Stability against breakup of charges (+2, −2, +1, −1, −1) of masses (∞, 3, 1, 1, 1)

Five point charges move in continuous three-dimensional space, with H = Σ pᵢ²/2mᵢ + Σᵢ<ⱼ qᵢqⱼ/rᵢⱼ and ħ = 1. Particles 1 to 5 have charges +2, −2, +1, −1, −1 and masses ∞, 3, 1, 1, 1. E is the bottom of the spectrum, with identical particles symmetric in space. Labels such as 12 name groups of particles. Is there a bound state, and by how much?

All bounds are rounded outwards (lower ones down, upper ones up). Percentages come from the printed numbers and, except the first trial function's, are rounded down.

By the HVZ theorem the continuum starts at the lowest breakup into two fragments. A trial energy proves binding only against lower bounds on those. A fragment with no attraction counts as 0, and a pair with attraction −g/r and ν = 1/mᵢ + 1/mⱼ has −g²/(2ν). Triples are bounded below by a verified local energy (Barta) or by their pairs, and quadruples by a splitting into triples. Upper bounds come from Gaussians or from their own breakups. Rounded outwards:
12: g = 4, ν = 1/3, energy −24
14, 15: g = 2, ν = 1, energy −2
23: g = 2, ν = 4/3, energy −1.5
34, 35: g = 1, ν = 2, energy −0.25
123: [−24.042240, −24.000000], not shown to be below its pair 12
124, 125: [−24.041600, −24.000000], not shown to be below its pair 12
134, 135: [−2.003080, −2.000000], not shown to be below its pair 14
145: [−2.911800, −2.903721], at least 45% below its pair 14
234, 235: [−1.502400, −1.500000], not shown to be below its pair 23
345: [−0.263795, −0.262004], at least 4.8% below its pair 34
1234, 1235: [−24.308749, −24.250000]
1245: [−24.040001, −24.000000]
1345: [−2.935911, −2.903721]
2345: [−1.503481, −1.500000]

The breakups, up to symmetry, are:
fragments | their charges | energy
345 + 12 | −1, 0 | [−24.263795, −24.262004]
124 + 35 | −1, 0 | [−24.291600, −24.250000]
1234 + 5 | 0, −1 | [−24.308749, −24.250000]
123 + 45 | +1, −2 | [−24.042240, −24.000000]
1245 + 3 | −2, +1 | [−24.040001, −24.000000]
145 + 23 | 0, −1 | [−4.411800, −4.403721]
234 + 15 | −2, +1 | [−3.502400, −3.500000]
1345 + 2 | +1, −2 | [−2.935911, −2.903721]
134 + 25 | +2, −3 | [−2.003080, −2.000000]
2345 + 1 | −3, +2 | [−1.503481, −1.500000]
245 + 13 | −4, +3 | 0
The threshold is in [−24.308749, −24.262004].

A first trial function is exp(−Σ aᵢⱼrᵢⱼ²), with a₁₂ = 41, a₁₄ = a₁₅ = 0.0076, a₂₃ = 0.0043, a₃₄ = a₃₅ = 0.028 and the rest zero. Its kinetic energy is (3/2)Σaν ≈ (3/2)(41 × 1/3 + 2 × 0.0076 × 1 + 0.0043 × 4/3 + 2 × 0.028 × 2) ≈ 20.70. Each ⟨1/r⟩ is √(8/(πΩ)), where Ω is the pair's resistance in a network of conductances aᵢⱼ: Ω₁₂ = 0.02439, Ω₁₃ = 61.52, Ω₁₄ = Ω₁₅ = 66.15, Ω₂₃ = 61.53, Ω₂₄ = Ω₂₅ = 66.16, Ω₃₄ = Ω₃₅ = 30.89, Ω₄₅ = 56.18. The potential energy is −4 × 10.22 + 2 × 0.2035 − 4 × 0.1962 − 2 × 0.2034 + 4 × 0.1962 − 2 × 0.2871 + 0.2129 ≈ −41.24. The total, about −20.54, is 16% short of −24.308749.

Sums of such Gaussians, symmetrized and with every aᵢⱼ locally optimized as a random search adds terms, under a growing cap on their widths, give in ball arithmetic the upper bounds U. Margins are relative, and rounded down.
Gaussians | U | margin below −24.308749 | below −24.262004 (no proof) | seconds
1 | −20.5901 | −15.3% | −15.2% | 0.1
4 | −24.1840 | −0.514% | −0.322% | 0.4
12 | −24.2495 | −0.244% | −0.0516% | 1.1
35 | −24.260371 | −0.200% | −0.00674% | 2.4
100 | −24.261873 | −0.193% | −5.40×10⁻⁴% | 6.6
300 | −24.261967 | −0.193% | −1.53×10⁻⁴% | 30

The best U stays 3.7×10⁻⁵ above the fragments' upper bound, with ⟨r₂₄⟩ = 97 in the last trial state. So no binding is found, though these bounds don't exclude it. A separate splitting of H into triples gives E ≥ −24.445, so the binding energy is at most 0.183.